Weighted clusters for the SU(3) Heisenberg model on the Kekulé honeycomb lattice, J = (0.2, 1)

SU(3) spins, each with three colours, sit on the infinite Kekulé honeycomb lattice. Its 2D cell has six sites (A1 to A6), and A6(0,−1) is A6 shifted by (0,−1) cells. Each cell's nine bonds form two symmetry classes:
class 1, J₁ = 0.2: A1–A2, A1–A4, A2–A3, A3–A6, A4–A5, A5–A6 (making hexagons)
class 2, J₂ = 1: A1–A6(0,−1), A2–A5(1,−1), A3–A4(1,0) (making dimers)
H = Σ J Pᵢⱼ counts each bond once. Pᵢⱼ swaps two sites' colours. Bound the ground-state energy per site, e.

Bounds are rounded outwards (lower ones down, upper ones up), and a tiny safety margin can shift even round values. Gaps and percentages come from the printed numbers.

Let p₁, p₂ be the means of ⟨P⟩ over each class. Then e = 0.2 p₁ + 0.5 p₂. The contents of Young diagrams with at most three rows show p₂ ≥ −1 on a bond and 2p₁ + p₂ ≥ −2 on a three-arm star (A1, A2, A4, A6(0,−1)). Multiplying by 0.4 and 0.1 and summing gives e ≥ −0.6000.

Any state bounds e from above. These repeat a unit along the given cell vectors, perhaps with commuting or disjoint gates on top, so that interval arithmetic can evaluate them on the infinite lattice.
optimized unit | repeated by | e ≤
six unentangled spins | (1,0) (0,1) | 10⁻⁶
two 6-site clusters | (1,0) (1,−2) | −0.4848
one 6-site cluster joined by three 2-site gates | (1,0) (0,1) | −0.4848

For Anderson's cluster bound, spread one cell's total couplings, 1.2 for p₁ and 3 for p₂, over the matching terms in a cluster, to make an operator W. Averaged over its symmetry copies, ⟨W⟩ = 6e in the ground state, so e ≥ λ/6 for its lowest eigenvalue λ. The weights can be tuned, and other terms added with weights that cancel over equivalent places, since neither changes that average. These are five of 32 clusters tried with tuned weights, each the best trade-off of bound and simplicity in its size range, except III, picked as a weaker contrast:
I, a class-1 bond with two of its four neighbours: A1, A2, A6(0,−1), A5(1,−1)
II, A1 with its three neighbours and two further sites: A1, A6(0,−1), A2, A4, A3(−1,0), A5(1,−1)
III, a hexagon: A1, A4, A3(−1,0), A2(−1,0), A5(0,−1), A6(0,−1)
IV, a class-2 bond with its four neighbours and three further sites: A1, A6(0,−1), A4, A2, A5(0,−1), A3(0,−1), A2(−1,0), A3(−1,0), A5(1,−1)
V, a class-2 bond with its four neighbours and four further sites: A1, A6(0,−1), A2, A4, A3(0,−1), A5(0,−1), A2(−1,0), A3(−1,0), A4(1,−1), A5(1,−1)

The table has certified lower bounds on e, with the number of free weights in brackets. The gap is from a row's best bound to the best trial state's energy, relative to 0.7181, that state's depth below the infinite-temperature energy 7/30.
cluster | sites | bonds by class | equal weights | tuned weights | added pair terms | added three-site terms | gap | seconds
I | 4 | 1+2 | −0.5702 | none free | none free | none free | 12% | <0.1
II | 6 | 2+3 | −0.5277 | −0.5264 (1) | −0.5134 (2) | −0.5128 (4) | 3.9% | 0.2
III | 6 | 3+3 | −0.5636 | none free | none free | none free | 11% | <0.1
IV | 9 | 5+4 | −0.5313 | −0.5177 (7) | −0.5105 (26) | −0.5085 (84) | 3.3% | 11
V | 10 | 6+5 | −0.5269 | −0.5151 (2) | −0.5096 (5) | not run | 3.5% | 1
On IV, tuned weights close 29% of the gap from −0.5313, added pair terms 15% and added three-site terms 4.3%.

Number the sites of IV from 1 to 9. Each row's terms share its weight evenly.
for | terms | equal weight | mean in a ground state of that W | tuned weight
p₁ | 1–3 | 0.24 | −0.233 | 0.43
p₁ | 1–4 | 0.24 | −0.047 | 0.46
p₁ | 2–5 | 0.24 | −0.143 | 0.17
p₁ | 2–6 | 0.24 | −0.635 | 0.12
p₁ | 7–8 | 0.24 | −0.364 | 0.02
p₂ | 1–2 | 0.75 | −0.904 | 1.52
p₂ | 3–8 | 0.75 | −0.949 | 0.63
p₂ | 4–9 | 0.75 | −0.986 | 0.68
p₂ | 5–7 | 0.75 | −0.956 | 0.17
Equal weights let p₁ be −0.635 on 2–6 but −0.047 on the equivalent 1–4. Tuning gives these two terms the weights 0.12 and 0.46, and both means become −0.234 in a mixture of the tuned W's lowest states. For the Young diagrams [4,3,2], [3,3,3], [4,4,1], [5,3,1], [5,2,2], W's lowest levels are −3.1060, −3.0807, −3.0681, −2.9617, −2.9200, and no other sector goes below the least of them. With these rounded weights, interval Cholesky factorization proves W ≥ −3.1060, so e ≥ −0.5177.

That optimum still tells apart operators that the lattice makes equivalent. Added terms equalize the set below, the best of up to four tried, using nine of the 19 further free weights.
added terms | mean beforehand | weight
P on 1–5 | 0.088 | −0.052
P on 1–6 | 0.005 | −0.066
P on 1–8 | 0.187 | 0.203
P on 1–9 | 0.194 | 0.213
P on 2–3 | 0.082 | −0.143
P on 2–4 | 0.083 | −0.14
P on 2–7 | 0.145 | −0.003
P on 3–7 | 0.021 | 0
P on 5–8 | 0.064 | −0.014
P on 6–9 | 0.281 | 0.002
The nine earlier weights are now 0.425, 0.422, 0.174, 0.154, 0.025, 2.748, 0.065, 0.047, 0.14. With this rounding, W ≥ −3.0665, so e ≥ −0.5111, a gain of 0.0066. The table's −0.5105 comes from a separate certificate, with all 26 free weights tuned to seven decimals.

The best lower bound is the table's entry for IV with added three-site terms, whose certificate isn't printed. So −0.5085 ≤ e ≤ −0.4848, which is 0.4848 to 0.5085 below the unentangled state's 0.
uncertified mean | optimum of cluster IV | best trial state | difference × coefficient in e
p₁ | −0.1772 | −0.0043 | 0.0346
p₂ | −0.9461 | −0.9681 | −0.0110
The last column adds up to 0.0236, which differs from cluster IV's gap of 0.0237 owing to rounding.

Retuning cluster IV, without added terms, at other values of J₁ gives these bounds, beside its uncertified means:
J₁ | e ≥ | p₁ | p₂
−0.4 | −0.7316 | 0.66 | −0.93
−0.2 | −0.6079 | 0.58 | −0.98
0 | −0.5001 | 0.28 | −1.00
0.4 | −0.5786 | −0.36 | −0.87
0.6 | −0.6595 | −0.45 | −0.77
1 | −0.9508 | −0.86 | −0.18
Used as a trial state at another J₁, the original ground state has energy e + (p₁)(J₁ − 0.2), which can't be below that row's bound. Since e ≤ −0.4848, J₁ = 0.6 gives p₁ ≥ (−0.6595 + 0.4848)/0.4 ≥ −0.437 and J₁ = 0 gives p₁ ≤ (−0.5001 + 0.4848)/(−0.2) ≤ 0.077.